Two-electron density-matrix bounds for 1,4-azaborine (C₄H₆BN), (12e, 12o)

The model geometry is planar C2v, with these bond lengths in Å: B–C1, B–C4 1.52; C1–C2, C3–C4 1.35; C2–N, C3–N 1.36; B–H1 1.17; C1–H2, C4–H6 1.08; C2–H3, C3–H5 1.08; N–H4 1.01. Angles: C4–B–C1 113°, C2–C1–B 120°, H2–C1–B 124°, H3–C2–C1 124°. H is the Coulomb Hamiltonian of 12 electrons in the 12 natural orbitals of a ¹A₁ CASSCF/6-31G solution, with 15 inner orbitals (9 a₁, 6 b₂) kept full. This finite model is defined by its integrals in double precision, and its lower bounds say nothing about the continuum.

Orbitals (C2v labels; main atomic weights):
1 (a₁): σ(B–H1); H1 1s 50%, B 2p 34%
2 (a₁): σ(C2–H3, C3–H5); H3/H5 1s 43%, C2/C3 2p 39%
3 (b₂): σ(C2–H3, C3–H5); H3/H5 1s 45%, C2/C3 2p 42%
4 (b₁): π(C–N); N 2p 71%, C2/C3 2p 29%
5 (b₁): π(B–C, C–C); C1/C4 2p 58%, B 2p 20%
6 (a₂): π(C–C); C2/C3 2p 57%, C1/C4 2p 43%
7 (a₂): π*(C–C); C1/C4 2p 57%, C2/C3 2p 43%
8 (b₁): π*(C–C, C–N); C2/C3 2p 59%, N 2p 21%
9 (a₁): σ*(C2–H3, C3–H5); H3/H5 1s 55%, C2/C3 2p 22%
10 (b₂): σ*(C2–H3, C3–H5); H3/H5 1s 53%, C2/C3 2p 28%
11 (b₁): π*(B–C); B 2p 67%, C1/C4 2p 27%
12 (a₁): σ*(B–H1); H1 1s 47%, B 2p 26%

The determinant Φ with occupations |222222000000⟩ lies at −234.0099 hartree. E is H's lowest singlet eigenvalue, in millihartree (mEh) from there, and −E will be called the correlation energy. How closely does each positivity condition bound E, and what does it forbid?

Energy bounds are rounded outwards (lower ones down, upper ones up). The gaps and percentages that follow come from the printed numbers, and are rounded down where marked ≥.

⟨H⟩ is linear in the one- and two-electron density matrices (the moments), so its minimum under conditions that every state obeys is a lower bound, here certified in interval arithmetic. The minimizing moments are called the optimum. With annihilators a, occupations n = a†a and their total N, ⟨B†B⟩ ≥ 0 for any linear combination B of monomials aa (D), a†a† (Q) or a†a (G). For aaa (T1) or a†aa (T2), the three-electron terms cancel in ⟨B†B + BB†⟩ ≥ 0. The moments are spin-invariant, and obey the sum rules ⟨X(N − 12)⟩ = ⟨XS_z⟩ = 0 for X = 1 or a†a. So the 12 electrons form 21 singlet and 45 triplet pairs, as do the 12 holes. The 1,446 distinct moments fill blocks of these sizes.
operators | A₁ | A₂ | B₁ | B₂
D, Q, spin 0 | 26 | 16 | 20 | 16
D, Q, spin 1 | 14 | 16 | 20 | 16
G, spin 0 | 40 | 32 | 40 | 32
G, spin 1 | 40 | 32 | 40 | 32
T1, spin 1/2 | 148 | 138 | 148 | 138
T1, spin 3/2 | 52 | 58 | 52 | 58
T2, spin 1/2 | 448 | 416 | 448 | 416
T2, spin 3/2 | 200 | 196 | 200 | 196

H couples Φ by V = 98 mEh to a function with occupations |222211110000⟩ that lies Δ = 825 above it, so those two alone reach about Δ/2 − √(V² + Δ²/4) = −11. Full CI (57,008 ¹A₁ functions) gives a state Ψ with the leading weights |222222000000⟩ 0.901, |222211110000⟩ 0.016, |222220200000⟩ 0.012, |222202200000⟩ 0.0079, |211222001100⟩ 0.0074, |022222000002⟩ 0.0064 and occupations 1.984, 1.981, 1.981, 1.978, 1.943, 1.927, 0.077, 0.060, 0.019, 0.019, 0.016, 0.015. Ψ proves E ≤ −111.306 and is numerically exact, so a lower bound's gap to that is its own slack. Among cheaper upper bounds, CISD (193 functions) gives −103.3, CISDT (1,523 functions) gives −104.1 and CISDTQ (7,174 functions) gives −111.06.

In the ladder, Pauli caps each spin orbital at one electron. An eigenvalue is the least value of a condition's mean square over B with coefficients of norm 1, and the last column has those below −10⁻⁵ of the next two conditions, at each optimum.
conditions | E ≥ | gap | gap over −E | seconds | eigenvalues
D | −9712 | 9600.694 | 8625% | 0.9 | Q −5.0, G −30
D+Pauli | −6734 | 6622.694 | 5950% | 1.0 | Q −1.0, G −10
DQ | −2429 | 2317.694 | 2082% | 0.9 | G −5.0, T1 −0.50
DG | −140.5 | 29.194 | 26% | 1.2 | Q −0.044, T1 −0.046
DQG | −128.82 | 17.514 | 16% | 1.4 | T1 −0.013, T2 −0.018
DQG+T1 | −116.27 | 4.964 | 4.5% | 4.0 | T2 −0.0057
DQG+T2 | −111.772 | 0.466 | 0.42% | 40 | T1 −0.00019
DQG+T1+T2 | −111.750 | 0.444 | 0.40% | 42 | –

D alone lets orbital 3 [σ(C2–H3, C3–H5)] hold 5.85 electrons, and Pauli closes 31% of the D gap.

The D+Pauli optimum violates Q, for example on orbital 1 [σ(B–H1)]. For B = a†₁↑a†₁↓, B†B = (1−n₁↑)(1−n₁↓) = 1 − n₁↑ − n₁↓ + n₁↑n₁↓ has the mean 0.008 in Ψ, but −0.997 in that optimum. In all, Q closes 65% of the D+Pauli gap. Imposing this inequality alone gives E ≥ −6146, or 14% of the gain from Q.

The DQ optimum violates G, for example on orbitals 4 [π(C–N)] and 12 [σ*(B–H1)]. For B = a†₄↑a₁₂↓, B†B = (1−n₄↑)n₁₂↓ = n₁₂↓ − n₄↑n₁₂↓ has the rounded mean 0.000 in Ψ, but −1.663 in that optimum. In all, G closes 99.2% of the DQ gap. Imposing this inequality alone gains next to nothing. All of G on these 2 orbitals gains next to nothing.

The DG optimum violates Q, for example on orbitals 4 [π(C–N)] and 8 [π*(C–C, C–N)]. For B = a†₄↑a†₈↓, B†B = (1−n₄↑)(1−n₈↓) = 1 − n₄↑ − n₈↓ + n₄↑n₈↓ has the mean 0.002 in Ψ, but −0.007 in that optimum. In all, Q closes 40% of the DG gap. Imposing this inequality alone gives E ≥ −139.9, or 5.1% of the gain from Q. All of Q on these 2 orbitals gives E ≥ −138.9, or 14% of that gain.

The DQG optimum violates T1, for example on orbitals 4 [π(C–N)], 5 [π(B–C, C–C)], 6 [π(C–C)], 7 [π*(C–C)] and 8 [π*(C–C, C–N)]. Take B₁ = a₇↑a₅↑a₄↑ and B₂ = a₈↑a₆↑a₄↑ (braces are anticommutators).
rounded mean of | Ψ | DQG
{B₁†, B₁} = n₄↑n₅↑n₇↑ + (1−n₄↑)(1−n₅↑)(1−n₇↑) = 1 − n₄↑ − n₅↑ − n₇↑ + n₄↑n₅↑ + n₄↑n₇↑ + n₅↑n₇↑ | 0.0200 | 0.0176
{B₂†, B₂} = n₄↑n₆↑n₈↑ + (1−n₄↑)(1−n₆↑)(1−n₈↑) | 0.0106 | 0.0038
{B₁†, B₂} = [n₄↑ + (1−n₄↑)]a†₅↑a†₇↑a₈↑a₆↑ = a†₅↑a†₇↑a₈↑a₆↑ | 0.0123 | 0.0133
In the last column the cross term's size exceeds the Cauchy–Schwarz limit √(0.0176×0.0038) = 0.0082. For B = B₁ − B₂, ⟨B†B + BB†⟩ = 0.0176 + 0.0038 − 2×0.0133 = −0.0052, against 0.0060 in Ψ. In all, T1 closes 72% of the DQG gap. Imposing this 2×2 block alone gives E ≥ −128.55, or 2.2% of the gain from T1. All of T1 on these 5 orbitals gives E ≥ −126.96, or 15% of that gain.

The DQG optimum violates T2, for example on orbitals 6 [π(C–C)], 8 [π*(C–C, C–N)] and 11 [π*(B–C)]. Take B₁ = a†₈↓a₁₁↑a₆↑ and B₂ = a†₁₁↓a₁₁↑a₆↑.
rounded mean of | Ψ | DQG
{B₁†, B₁} = n₆↑(1−n₈↓)n₁₁↑ + (1−n₆↑)n₈↓(1−n₁₁↑) = n₈↓ − n₆↑n₈↓ + n₆↑n₁₁↑ − n₈↓n₁₁↑ | 0.0167 | 0.0197
{B₂†, B₂} = n₆↑n₁₁↑(1−n₁₁↓) + (1−n₆↑)(1−n₁₁↑)n₁₁↓ | 0.0024 | −0.0006
{B₁†, B₂} = −[n₆↑n₁₁↑ − (1−n₆↑)(1−n₁₁↑)]a†₁₁↓a₈↓ = (1 − n₆↑ − n₁₁↑)a†₁₁↓a₈↓ | 0.0033 | 0.0060
The last column's −0.0006 for B₂ is already impossible, and the cross term makes it worse. For B = B₁ − 2B₂, ⟨B†B + BB†⟩ = 0.0197 − 4×0.0006 − 4×0.0060 = −0.0067, against 0.0131 in Ψ. In all, T2 closes 97% of the DQG gap. Imposing this 2×2 block alone gives E ≥ −128.72, or 0.6% of the gain from T2. All of T2 on these 3 orbitals gives E ≥ −128.69, or 0.8% of that gain.

The DQG+T1 optimum violates T2, for example on orbitals 1 [σ(B–H1)], 4 [π(C–N)] and 12 [σ*(B–H1)]. Take B₁ = a†₄↓a₁₂↑a₁↓ and B₂ = a†₄↑a₁₂↑a₁↑.
rounded mean of | Ψ | DQG+T1
{B₁†, B₁} = n₁↓(1−n₄↓)n₁₂↑ + (1−n₁↓)n₄↓(1−n₁₂↑) = n₄↓ − n₁↓n₄↓ + n₁↓n₁₂↑ − n₄↓n₁₂↑ | 0.0007 | 0.0003
{B₂†, B₂} = n₁↑(1−n₄↑)n₁₂↑ + (1−n₁↑)n₄↑(1−n₁₂↑) | 0.0006 | 0.0002
{B₁†, B₂} = −[n₁₂↑ + (1−n₁₂↑)]a†₁↓a†₄↑a₄↓a₁↑ = −a†₁↓a†₄↑a₄↓a₁↑ | 0.0000 | −0.0007
In the last column the cross term's size exceeds the Cauchy–Schwarz limit √(0.0003×0.0002) = 0.0002. For B = B₁ + B₂, ⟨B†B + BB†⟩ = 0.0003 + 0.0002 − 2×0.0007 = −0.0009, against 0.0013 in Ψ. In all, T2 closes 91% of the DQG+T1 gap. Imposing this 2×2 block alone gains next to nothing. All of T2 on these 3 orbitals gains next to nothing.

The optima's moments, here and above, are uncertified. In this selection, n with no arrow counts both spins, and S is an orbital's spin.
rounded mean of | Ψ | DQG+T1+T2 | DQG+T1 | DQG | DQ
n₁ | 1.984 | 1.984 | 1.981 | 1.981 | 1.000
n₂ | 1.981 | 1.981 | 1.979 | 1.978 | 1.000
n₃ | 1.981 | 1.980 | 1.979 | 1.978 | 1.000
n₄ | 1.978 | 1.978 | 1.976 | 1.964 | 1.000
n₅ | 1.943 | 1.942 | 1.939 | 1.930 | 1.000
n₆ | 1.927 | 1.926 | 1.924 | 1.917 | 1.000
n₇ | 0.077 | 0.078 | 0.083 | 0.092 | 1.000
n₈ | 0.060 | 0.061 | 0.063 | 0.069 | 1.000
n₉ | 0.019 | 0.019 | 0.021 | 0.022 | 1.000
n₁₀ | 0.019 | 0.019 | 0.020 | 0.022 | 1.000
n₁₁ | 0.016 | 0.017 | 0.018 | 0.030 | 1.000
n₁₂ | 0.015 | 0.015 | 0.016 | 0.017 | 1.000
a†₇↑a†₇↓a₆↓a₆↑ | −0.110 | −0.110 | −0.108 | −0.110 | 0.000
a†₇↑a†₇↓a₅↓a₅↑ | −0.089 | −0.089 | −0.094 | −0.109 | 0.000
a†₁₂↑a†₁₂↓a₁↓a₁↑ | −0.084 | −0.084 | −0.084 | −0.084 | 0.000
S₅·S₆ | −0.012 | −0.012 | −0.011 | −0.008 | 0.000
S₇·S₈ | −0.012 | −0.012 | −0.010 | −0.006 | 0.000

So −111.750 ≤ E ≤ −111.306. CISD provably holds at least 103.3/128.82 ≥ 80.1% of the correlation energy by DQG, and 103.3/111.750 ≥ 92.4% by DQG+T1+T2.